The 6fφ level of ArH¹⁸⁺ at R = 1 bohr

An electron in ℝ³ has H = −½Δ − 18/r_A − 1/r_B in atomic units, with A and B fixed 1 apart. In ξ = r_A+r_B and η = r_B−r_A, 6fφ has axial angular momentum m = 3, 2 nodes in ξ and no node in η. We enclose the 6fφ eigenvalue E.

Bounds are rounded outwards (lower ones down, upper ones up). Gaps and percentages come from the printed numbers, unless stated otherwise.

At R = 0 the level is the 6f state of charge 19, at −361/72. At large R, 6fφ becomes A's n = 6 parabolic state with n₁ = 2, n₂ = 0, at −9/2.

With E = −2p², 2r_Ar_B(H−E) splits into
X = −∂(ξ²−1)∂ + 9/(ξ²−1) + p²(ξ²−1) − 19ξ on ξ > 1 and Y = −∂(1−η²)∂ + 9/(1−η²) + p²(1−η²) − 17η on |η| < 1.
Let α be X's third eigenvalue, and β Y's lowest. Both grow with p, and they cancel at the p of 6fφ. So any p and λ with α ≥ λ ≥ −β prove E ≥ −2p², and the reverse inequalities prove the reverse.

For a lower bound take p = 1.57 and λ = −10.25, and put ν = 19/2p = 950/157 and x = 3.14(ξ−1). Expand in Laguerre functions, f = x^(3/2) e^(−x/2) Σ cₖLₖ⁽³⁾(x), whose squared norms go as the binomials C(k+3,3). X is the diagonal 6.28(k+2) − ν(ν−1) − 19, plus D†D with D = x d/dx + x/2 − 793/157, minus 14.13/(x+6.28). D†D is a sum of squares that link neighbouring k. The last term is −9/4 plus more squares, since f²x/(x+6.28) is the minimum of (f−d)² + xd²/6.28 over a second series d with coefficients dₖ. Dropping the squares that reach k ≥ 5 can only lower X + 10.25. It leaves a diagonal tail ≥ 2.39 and this form, exact in the proof and rounded here:
−29.00c₀² − 90.89c₁² − 164.4c₂² − 203.3c₃² − 135.9c₄² + (3.551c₀ + 4c₁)² + 4(2.551c₁ + 5c₂)² + 10(1.551c₂ + 6c₃)² + 20(0.5510c₃ + 7c₄)² + 2.25(c₀ − d₀)² + 9(c₁ − d₁)² + 22.5(c₂ − d₂)² + 45(c₃ − d₃)² + 78.75(c₄ − d₄)² + 1.433(d₀ − d₁)² + 7.166(d₁ − d₂)² + 21.50(d₂ − d₃)² + 50.16(d₃ − d₄)².
Gaussian elimination, here and below on the exact form, gives the pivots 3.68 (d₀), −15.5 (c₀), 17.1 (d₁), −32.5 (c₁), 48.7 (d₂), 45.0 (c₂), 104 (d₃), 12.2 (c₃), 98.0 (d₄), 430 (c₄). Each negative one counts an eigenvalue under λ, and with 2 negative pivots, α ≥ −10.25.

On series Σ (2l+1)uₗPₗ⁽³⁾(η) of associated Legendre functions, Y − 10.25 has the form Σ C(l+3,6)[(2l+1)(l²+l−27.25)uₗ² + 17(l+4)(uₗ−uₗ₊₁)² + 2.4649(l+4)(l+5)(uₗ−uₗ₊₂)²/(2l+3)]. Dropping the squares that reach l ≥ 7 leaves a tail ≥ 28.75 and this symmetric 4×4 band matrix:
l | diagonal | to l+1 | to l+2 | pivot
3 | 27.59 | −119 | −15.34 | 27.6
4 | 727.2 | −952 | −112.9 | 214
5 | 6098 | −4284 | – | 1243
6 | 20504 | – | – | 1736
With no negative pivot, β ≥ 10.25 and E ≥ −2(1.57)² ≥ −4.930.

For an upper bound keep every square, but set the coefficients with k ≥ 5 or l ≥ 7 to zero, which can only raise α and β. At p = 1.56, λ = −10.5 and ν = 475/78, X + 10.5 gives
−29.27c₀² − 92.10c₁² − 167.9c₂² − 210.9c₃² − 150.7c₄² + (3.590c₀ + 4c₁)² + 4(2.590c₁ + 5c₂)² + 10(1.590c₂ + 6c₃)² + 20(0.5897c₃ + 7c₄)² + 35(−0.4103c₄)² + 2.25(c₀ − d₀)² + 9(c₁ − d₁)² + 22.5(c₂ − d₂)² + 45(c₃ − d₃)² + 78.75(c₄ − d₄)² + 1.442(d₀ − d₁)² + 7.212(d₁ − d₂)² + 21.63(d₂ − d₃)² + 50.48(d₃ − d₄)² + 101.0d₄²,
with pivots 3.69 (d₀), −15.5 (c₀), 17.1 (d₁), −32.6 (c₁), 48.8 (d₂), 44.9 (c₂), 104 (d₃), −4.41 (c₃), 222 (d₄), 2200 (c₄), so α < −10.5. Y − 10.5 gives Σ C(l+3,6)[(2l+1)(l²+l−27.5)uₗ² + 17(l+4)(uₗ−uₗ₊₁)² + 2.4336(l+4)(l+5)(uₗ−uₗ₊₂)²/(2l+3)], which is about −51 at (u₃, u₄, u₅, u₆) = (27, 6, 1, 0). So β < 10.5 and E < −4.867.

Keeping N Laguerre and L Legendre terms, and tuning p, gives these bounds on E. The spreads are the distances between the two bounds on α, and on β, at the true p.
N | L | α spread | β spread | lower | upper | gap/(−E) | time
0 | 0 | – | – | −11.4 | none | – | 6 ms
4 | 2 | 4 | 9 | −6.44 | −4.78 | 34% | 9 ms
5 | 4 | 0.0007 | 0.2 | −4.920 | −4.896 | 0.49% | 9 ms
5 | 6 | 0.0007 | 0.0002 | −4.89777 | −4.89764 | 0.0027% | 6 ms
6 | 8 | 3×10⁻⁵ | 1×10⁻⁷ | −4.8977016 | −4.8976979 | 7.6×10⁻⁵% | 9 ms
8 | 8 | 2×10⁻⁷ | 1×10⁻⁷ | −4.897700021 | −4.897699981 | 8.2×10⁻⁷% | 10 ms
The first row, with no squares, solves 16p + 9.5/p − 90.25/p² = 26.25. With long cuts but one whole group of squares omitted, the bound is −7.22 without 17(1−η) (47% too low), −6.97 without D†D (42% too low), −5.20 without p²(1−η²) (6.2% too low) and −5.04 without the differences of the dₖ (2.9% too low).

Uncertified, the eigenfunctions of X and Y for 6fφ have ⟨ξ⟩ = 3.226, ⟨ξ²⟩ = 14.28, ⟨η⟩ = 0.389 and ⟨η²⟩ = 0.224. So ⟨1/r_A⟩ = 2(3.226 + 0.389)/(14.28 − 0.224) = 0.514, ⟨1/r_B⟩ = 2(3.226 − 0.389)/(14.28 − 0.224) = 0.404. Their unrounded values give ⟨−½Δ⟩ = 4.77 and, by the virial theorem, dE/dR = 0.13.

Changing B's charge at R = 1, cuts that reach a gap of 0.01% before rounding give:
Z_B | p | N | L | E
0 | 1.5 | 5 | 6 | [−4.5001, −4.4999]
0.25 | 1.5 | 5 | 6 | [−4.5984, −4.5982]
0.5 | 1.5 | 5 | 6 | [−4.6975, −4.6972]
0.75 | 1.5 | 5 | 6 | [−4.7973, −4.7970]
1 | 1.6 | 5 | 6 | [−4.8978, −4.8976]
1.25 | 1.6 | 5 | 6 | [−4.9991, −4.9989]
1.5 | 1.6 | 5 | 6 | [−5.1012, −5.1010]